The 4dσ level of He⁺ beside an antiproton at R = 4 bohr

An electron in ℝ³ has H = −½Δ − 2/r_A + 1/r_B in atomic units, with A and B fixed 4 apart. In ξ = (r_A+r_B)/4 and η = (r_B−r_A)/4, 4dσ has axial angular momentum m = 0, one node in ξ and 2 nodes in η. We enclose the 4dσ eigenvalue E.

Bounds are rounded outwards (lower ones down, upper ones up). Gaps and percentages come from the printed numbers, unless stated otherwise.

At R = 0 the level is the 4d state of charge 1, at −1/32. At large R, 4dσ becomes A's n = 4 parabolic state with n₁ = 1, n₂ = 2, at −1/8.

With E = −(1/8)p², 2r_Ar_B(H−E) splits into
X = −∂(ξ²−1)∂ + p²(ξ²−1) − 4ξ on ξ > 1 and Y = −∂(1−η²)∂ + p²(1−η²) − 12η on |η| < 1.
Let α be X's second eigenvalue, and β Y's third. Both grow with p, and they cancel at the p of 4dσ. So any p and λ with α ≥ λ ≥ −β prove E ≥ −(1/8)p², and the reverse inequalities prove the reverse.

For a lower bound take p = 0.465 and λ = −8.1, and put ν = 4/2p = 400/93 and x = 0.93(ξ−1). Expand in Laguerre functions, f = e^(−x/2) Σ cₖLₖ(x). X is the diagonal 1.86(k+1/2) − ν(ν−1) − 4, plus D†D with D = x d/dx + x/2 − 307/93. D†D is a sum of squares that link neighbouring k. Dropping the squares that reach k ≥ 5 can only lower X + 8.1. It leaves a diagonal tail ≥ 0.131 and this form, exact in the proof and rounded here:
−9.168c₀² − 7.308c₁² − 5.448c₂² − 3.588c₃² − 1.728c₄² + (3.301c₀ + c₁)² + (2.301c₁ + 2c₂)² + (1.301c₂ + 3c₃)² + (0.3011c₃ + 4c₄)².
Gaussian elimination, here and below on the exact form, gives the pivots 1.73 (c₀), −7.32 (c₁), 3.14 (c₂), 0.650 (c₃), 12.0 (c₄). Each negative one counts an eigenvalue under λ, and with one negative pivot, α ≥ −8.1.

On series Σ (2l+1)uₗPₗ(η) of Legendre polynomials, Y − 8.1 has the form Σ [(2l+1)(l²+l−20.1)uₗ² + 12(l+1)(uₗ−uₗ₊₁)² + 0.216225(l+1)(l+2)(uₗ−uₗ₊₂)²/(2l+3)]. Dropping the squares that reach l ≥ 6 leaves a tail ≥ 21.9 and this symmetric 6×6 band matrix:
l | diagonal | to l+1 | to l+2 | pivot
0 | −7.956 | −12 | −0.1442 | −7.96
1 | −18.04 | −24 | −0.2595 | 0.0594
2 | −9.985 | −36 | −0.3707 | −9539
3 | 28.04 | −48 | −0.4805 | 29.0
4 | 107.5 | −60 | – | 27.9
5 | 169.4 | – | – | 37.0
With 2 negative pivots, β ≥ 8.1 and E ≥ −(1/8)(0.465)² ≥ −0.02703.

For an upper bound keep every square, but set the coefficients with k ≥ 5 or l ≥ 6 to zero, which can only raise α and β. At p = 0.458, λ = −8.3 and ν = 1000/229, X + 8.3 gives
−9.486c₀² − 7.654c₁² − 5.822c₂² − 3.990c₃² − 2.158c₄² + (3.367c₀ + c₁)² + (2.367c₁ + 2c₂)² + (1.367c₂ + 3c₃)² + (0.3668c₃ + 4c₄)² + (−0.6332c₄)²,
with pivots 1.85 (c₀), −7.18 (c₁), 3.17 (c₂), −0.167 (c₃), 27.1 (c₄), so α < −8.3. Y − 8.3 gives Σ [(2l+1)(l²+l−20.3)uₗ² + 12(l+1)(uₗ−uₗ₊₁)² + 0.209764(l+1)(l+2)(uₗ−uₗ₊₂)²/(2l+3)]:
l | diagonal | to l+1 | to l+2 | pivot
0 | −8.160 | −12 | −0.1398 | −8.16
1 | −18.65 | −24 | −0.2517 | −1.00
2 | −11.00 | −36 | −0.3596 | 554
3 | 26.62 | −48 | −0.4661 | 25.1
4 | 106.2 | −60 | – | 14.2
5 | 239.8 | – | – | −21.3
With 3 negative pivots, β < 8.3 and E < −0.02622.

Keeping N Laguerre and L Legendre terms, and tuning p, gives these bounds on E. The spreads are the distances between the two bounds on α, and on β, at the true p.
N | L | α spread | β spread | lower | upper | gap/(−E) | time
0 | 0 | – | – | −0.362 | none | – | 6 ms
3 | 4 | 5 | 2 | −0.0350 | −0.0186 | 62% | 7 ms
4 | 6 | 2 | 0.1 | −0.0294 | −0.0263 | 12% | 8 ms
5 | 6 | 0.2 | 0.1 | −0.02676 | −0.02637 | 1.5% | 7 ms
6 | 8 | 8×10⁻⁵ | 7×10⁻⁵ | −0.02640570 | −0.02640538 | 0.0012% | 7 ms
8 | 10 | 3×10⁻⁶ | 7×10⁻⁹ | −0.0264055484 | −0.0264055424 | 2.3×10⁻⁵% | 8 ms
10 | 10 | 2×10⁻⁷ | 7×10⁻⁹ | −0.02640554761 | −0.02640554715 | 1.7×10⁻⁶% | 8 ms
The first row, with no squares, solves 6p + 2/p − 4/p² = 10. With long cuts but one whole group of squares omitted, the bound is −0.246 without 12(1−η) (832% too low), −0.0443 without D†D (68% too low) and −0.02671 without p²(1−η²) (1.2% too low).

Uncertified, the eigenfunctions of X and Y for 4dσ have ⟨ξ⟩ = 6.082, ⟨ξ²⟩ = 56.68, ⟨η⟩ = −0.089 and ⟨η²⟩ = 0.372. So ⟨1/r_A⟩ = (1/2)(6.082 − 0.089)/(56.68 − 0.372) = 0.0532, ⟨1/r_B⟩ = (1/2)(6.082 + 0.089)/(56.68 − 0.372) = 0.0548. Their unrounded values give ⟨−½Δ⟩ = 0.0252 and, by the virial theorem, dE/dR = 0.00030.

Going through the united atom's n = 4 shell, cuts that reach a gap of 0.01% before rounding give:
level | ξ, η nodes | p | N | L | E
4sσ | 3, 0 | 0.66 | 13 | 6 | [−0.054396, −0.054391]
4pσ | 2, 1 | 0.56 | 6 | 7 | [−0.038766, −0.038762]
4pπ | 2, 0 | 0.61 | 8 | 6 | [−0.047206, −0.047201]
4dσ | 1, 2 | 0.46 | 6 | 8 | [−0.026406, −0.026405]
4dπ | 1, 1 | 0.51 | 5 | 7 | [−0.033062, −0.033060]
4dδ | 1, 0 | 0.56 | 6 | 5 | [−0.039689, −0.039684]
4fσ | 0, 3 | 0.47 | 5 | 8 | [−0.027986, −0.027984]
4fπ | 0, 2 | 0.49 | 4 | 7 | [−0.029651, −0.029649]
4fδ | 0, 1 | 0.51 | 3 | 6 | [−0.032165, −0.032163]
4fφ | 0, 0 | 0.53 | 3 | 5 | [−0.035206, −0.035204]
This proves 4sσ < 4pπ < 4dδ < 4pσ < 4fφ < 4dπ < 4fδ < 4fπ < 4fσ < 4dσ.